A Delsarte–Yudin test of an eigenspace embedding of the Gosset graph as a ground state of −r on S⁶

N = 56 classical particles lie on the unit sphere in ℝ⁷, and r is the chord between two. The energy E sums −r over all 1540 pairs, and E₀ is its minimum. The candidate is the vertices of the Gosset graph, which is distance-regular with intersection array {27, 10, 1; 1, 10, 27}, projected on the eigenspace 9 of its adjacency matrix and normalized.

Bounds are rounded outwards (lower ones down, upper ones up) after allowing for numerical error, which can move even a round value.

A vertex has 27, 27, 1 others at graph distances 1, 2, 3. The eigenvalue equation for the inner products t_i at distance i reads 27t₁ = 9, 1 + 16t₁ + 10t₂ = 9t₁, 10t₁ + 16t₂ + t₃ = 9t₂, so they are 1/3, −1/3, −1. Their squares sum to 8 over all vertices, which confirms the dimension 56/8 = 7.

With t = x·y = 1 − r²/2, a pair has f(t) = −(2 − 2t)^(1/2). The zonal polynomials of S⁶ are P₁ = t, P₂ = (7t² − 1)/6, P₃ = (3t³ − t)/2, P₄ = (33t⁴ − 18t² + 1)/16, P₅ = (143t⁵ − 110t³ + 15t)/48, P₆ = (143t⁶ − 143t⁴ + 33t² − 1)/32, … Decimals are calculated from unrounded values, and then rounded.
t | partners n | f | P₂ | P₃ | P₄ | P₅
−1 | 1 | −2 | 1 | −1 | 1 | −1
−1/3 | 27 | −1.632993162 | −1/27 | 1/9 | −1/27 | −23/729
1/3 | 27 | −1.154700538 | −1/27 | −1/9 | −1/27 | 23/729
So E/N = ½ Σ n f = −38.63386495. The candidate's structure factors S_k = 1 + Σ n P_k are S₁ = 0, S₂ = 0, S₃ = 0, S₄ = 0, S₅ = 0, S₆ = 104/27, so it's a 5-design. Any configuration's S_k are sums of squares, and for h = Σ c_k P_k,
2E/N = 56c₀ − h(1) + Σ n (f − h) + Σ_(k≥1) c_k S_k.
A bound needs h ≤ f and c₁, c₂, … ≥ 0.

Equality needs h to touch f at each of the candidate's values of t, tangentially except at −1. That takes degree 4, which the design's strength covers. The divided differences of f at −1, −1/3, −1/3, 1/3, 1/3 are
order 0: −2, −1.632993162, −1.632993162, −1.154700538, −1.154700538
order 1: 0.5505102572, 0.6123724357, 0.7174389352, 0.8660254038
order 2: 0.09279326772, 0.1575997493, 0.2228797029
order 3: 0.04860486117, 0.09791993037
order 4: 0.0369863019
Newton's products expand as
t + 1 = 1 + P₁
(t + 1)(t + 1/3) = 10/21 + (4/3) P₁ + (6/7) P₂
(t + 1)(t + 1/3)² = 22/63 + (10/9) P₁ + (10/7) P₂ + (2/3) P₃
(t + 1)(t + 1/3)²(t − 1/3) = 8/189 + (8/27) P₁ + (152/231) P₂ + (8/9) P₃ + (16/33) P₄
So h = −1.386763789 + 0.7391989197 P₁ + 0.1733099094 P₂ + 0.06527995358 P₃ + 0.01793275244 P₄. The slack f − h = (t + 1)(t + 1/3)²(t − 1/3)² f⁽⁵⁾(ξ)/120 is nonnegative, like every derivative of f.

Hence E₀/N ≥ (56c₀ − h(1))/2 ≈ (56 × (−1.386763789) − (−0.39104225))/2. Both slack sums vanish exactly on the candidate, so it is a ground state, and −38.633865 ≤ E₀/N ≤ −38.633864. Newton's products have no negative coefficient on P₁, P₂, …, so the proof works for every f with nonnegative derivatives: the candidate is universally optimal in Cohn and Kumar's sense.

Lower degrees give −39.25 (degree 1, contacts at −0.018), −38.81 (degree 2, contacts at −1, 0.111) and −38.646 (degree 3, contacts at −0.422, 0.297).